Weighted clusters for the spin-1/2 XXZ model on a modulated face-centred cubic lattice, J = (1, 0.6, 0.5), Δ = 2

Spins 1/2 sit on an infinite face-centred cubic lattice with a periodic pattern of couplings. Its 3D cell has two sites (A1, A2), and A1(1,0,0) is A1 shifted by (1,0,0) cells. Each cell's twelve bonds form three symmetry classes:
class 1, J₁ = 1: A1–A1(1,0,0), A2–A2(0,1,0) (making chains)
class 2, J₂ = 0.6: A1–A2, A1–A2(−1,0,0), A1–A2(0,1,0), A1–A2(0,0,1), A1–A2(−1,1,0), A1–A2(−1,0,1), A1–A2(0,1,1), A1–A2(−1,1,1) (making a connected net)
class 3, J₃ = 0.5: A1–A1(0,1,0), A2–A2(1,0,0) (making chains)
H = Σ J (SˣᵢSˣⱼ + SʸᵢSʸⱼ + Δ SᶻᵢSᶻⱼ) counts each bond once, with Δ = 2 and ħ = 1. Bound the ground-state energy per site, e.

Bounds are rounded outwards (lower ones down, upper ones up). Gaps and percentages come from the printed numbers.

Let t₁, t₂, t₃ be the means of ⟨SˣSˣ + SʸSʸ⟩ over each class and z₁, z₂, z₃ those of ⟨SᶻSᶻ⟩ over each class. Then e = t₁ + 2.4 t₂ + 0.5 t₃ + 2z₁ + 4.8 z₂ + z₃. One bond splits by its total Sᶻ, with levels −1, 0, 0.5 in class 1; −0.6, 0, 0.3 in class 2; −0.5, 0, 0.25 in class 3. Term by term, e ≥ −1 − 4 × 0.6 − 0.5 = −3.9000.

Any state bounds e from above. These repeat a unit along the given cell vectors, perhaps with commuting or disjoint gates on top, so that interval arithmetic can evaluate them on the infinite lattice.
optimized unit | repeated by | e ≤
four unentangled spins | (1,1,0) (1,0,−1) (1,−1,0) | −0.75 + 10⁻⁶
four spins with 24 commuting gates exp(−iθSᶻSᶻ), one a bond, in local axes | (1,1,0) (1,0,−1) (1,−1,0) | −0.8363
one 16-site cluster | (2,0,−1) (1,1,1) (0,2,−1) | −0.8026
one 16-site cluster joined by four 4-site gates | (2,0,−1) (1,1,1) (0,2,−1) | −0.8312

For Anderson's cluster bound, spread one cell's total couplings, 2 for t₁, 4.8 for t₂, 1 for t₃, 4 for z₁, 9.6 for z₂ and 2 for z₃, over the matching terms in a cluster, to make an operator W. Averaged over its symmetry copies, ⟨W⟩ = 2e in the ground state, so e ≥ λ/2 for its lowest eigenvalue λ. The weights can be tuned, and other terms added with weights that cancel over equivalent places, since neither changes that average. These are five of 38 clusters tried with tuned weights, each the best trade-off of bound and simplicity in its size range, except IV, picked as a weaker contrast:
I, a triangle with four of its 22 neighbours: A1, A2, A2(0,1,0), A1(1,0,0), A1(−1,0,0), A2(−1,0,0), A2(−1,1,0)
II, a triangle with six of its 22 neighbours: A1, A2, A1(0,−1,0), A2(−1,0,0), A2(0,0,1), A1(1,0,0), A1(1,−1,0), A2(0,1,0), A2(0,−1,0)
III, a triangle with nine of its 22 neighbours: A1, A2, A1(0,−1,0), A2(−1,0,0), A2(0,0,1), A1(1,0,0), A1(1,−1,0), A2(1,0,0), A2(0,1,0), A2(0,−1,0), A1(0,0,−1), A1(0,−1,−1)
IV, a square with eight of its 26 neighbours: A1, A1(1,0,0), A1(1,1,0), A1(0,1,0), A2, A2(0,0,1), A2(0,2,0), A2(0,2,1), A1(0,−1,0), A1(1,−1,0), A1(0,2,0), A1(1,2,0)
V, a triangle with eleven of its 22 neighbours: A1, A2, A1(0,−1,0), A2(−1,0,0), A2(0,0,1), A1(1,0,0), A1(1,−1,0), A2(1,0,0), A2(0,1,0), A2(0,−1,0), A1(0,0,−1), A1(0,−1,−1), A2(−1,1,0), A2(−1,−1,0)

The table has certified lower bounds on e, with the number of free weights in brackets. The gap is from a row's best bound to the best trial state's energy, relative to that energy's magnitude, 0.8363.
cluster | sites | bonds by class | equal weights | tuned weights | added pair terms | added four-site terms | gap | seconds
I | 7 | 4+8+2 | −1.1148 | −1.0428 (4) | none free | −1.0382 (6) | 24% | 0.2
II | 9 | 4+14+3 | −1.0834 | −0.9678 (18) | −0.9596 (24) | not run | 15% | 0.6
III | 12 | 4+22+5 | −1.1110 | −0.9281 (30) | −0.9220 (52) | not run | 10% | 10
IV | 12 | 4+16+6 | −1.2604 | −1.2376 (6) | −1.1971 (8) | not run | 43% | 2
V | 14 | 6+26+7 | −1.0553 | −0.9131 (38) | −0.9013 (72) | not run | 7.8% | 42
On V, tuned weights close 65% of the gap from −1.0553 and added pair terms 5.4%. The 9 sites of II beat the 12 of IV by 0.2375.

Number the sites of I from 1 to 7. Each row's terms share its weight evenly.
for | terms | equal weight | mean in a ground state of that W | tuned weight
t₁ | 1–4, 1–5 | 1 | −0.160 | 0.92
t₁ | 2–3, 6–7 | 1 | −0.039 | 1.08
t₂ | 1–2, 1–3, 1–6, 1–7 | 2.4 | −0.076 | 3.88
t₂ | 2–4, 3–4, 5–6, 5–7 | 2.4 | −0.164 | 0.92
t₃ | 2–6, 3–7 | 1 | −0.249 | 1
z₁ | 1–4, 1–5 | 2 | −0.111 | 2.26
z₁ | 2–3, 6–7 | 2 | −0.062 | 1.74
z₂ | 1–2, 1–3, 1–6, 1–7 | 4.8 | −0.036 | 7.58
z₂ | 2–4, 3–4, 5–6, 5–7 | 4.8 | −0.076 | 2.02
z₃ | 2–6, 3–7 | 2 | −0.160 | 2
Equal weights let t₂ be −0.164 on 2–4 but −0.076 on the equivalent 1–2. Tuning gives these two terms the weights 0.23 and 0.97, and both means become −0.042 in a mixture of the tuned W's lowest states. For total Sᶻ = 1/2, 3/2, 5/2, 7/2, W's lowest levels are −2.0855, −2.0855, −1.3015, 3.9000. With these rounded weights, interval Cholesky factorization proves W ≥ −2.0856, so e ≥ −1.0428.

The best lower bound is the table's entry for V with added pair terms, whose certificate isn't printed. So −0.9013 ≤ e ≤ −0.8363, which is 0.0863 to 0.1513 below the unentangled state's −0.75.
uncertified mean | optimum of cluster V | best trial state | difference × coefficient in e
t₁ | −0.1623 | −0.0992 | 0.0631
t₂ | −0.0391 | −0.0140 | 0.0602
t₃ | −0.0732 | −0.0345 | 0.0194
z₁ | −0.1906 | −0.2306 | −0.0800
z₂ | −0.0129 | −0.0006 | 0.0590
z₃ | −0.1655 | −0.2219 | −0.0564
The last column adds up to 0.0653, which differs from cluster V's gap of 0.0650 owing to rounding.

Retuning cluster III, without added terms, at other values of Δ gives these bounds, beside some of its uncertified means:
Δ | e ≥ | z₁ | z₂ | z₃
0.5 | −0.5597 | −0.09 | −0.02 | −0.03
1 | −0.6485 | −0.12 | −0.02 | −0.07
1.5 | −0.7784 | −0.18 | −0.01 | −0.15
2.5 | −1.0884 | −0.21 | −0.01 | −0.20
3 | −1.2555 | −0.22 | −0.005 | −0.21
4 | −1.6023 | −0.23 | −0.003 | −0.23
Used as a trial state at another Δ, the original ground state has energy e + (z₁ + 2.4 z₂ + 0.5 z₃)(Δ − 2), which can't be below that row's bound. Since e ≤ −0.8363, Δ = 4 gives z₁ + 2.4 z₂ + 0.5 z₃ ≥ (−1.6023 + 0.8363)/2 ≥ −0.383 and Δ = 1 gives z₁ + 2.4 z₂ + 0.5 z₃ ≤ (−0.6485 + 0.8363)/(−1) ≤ −0.187.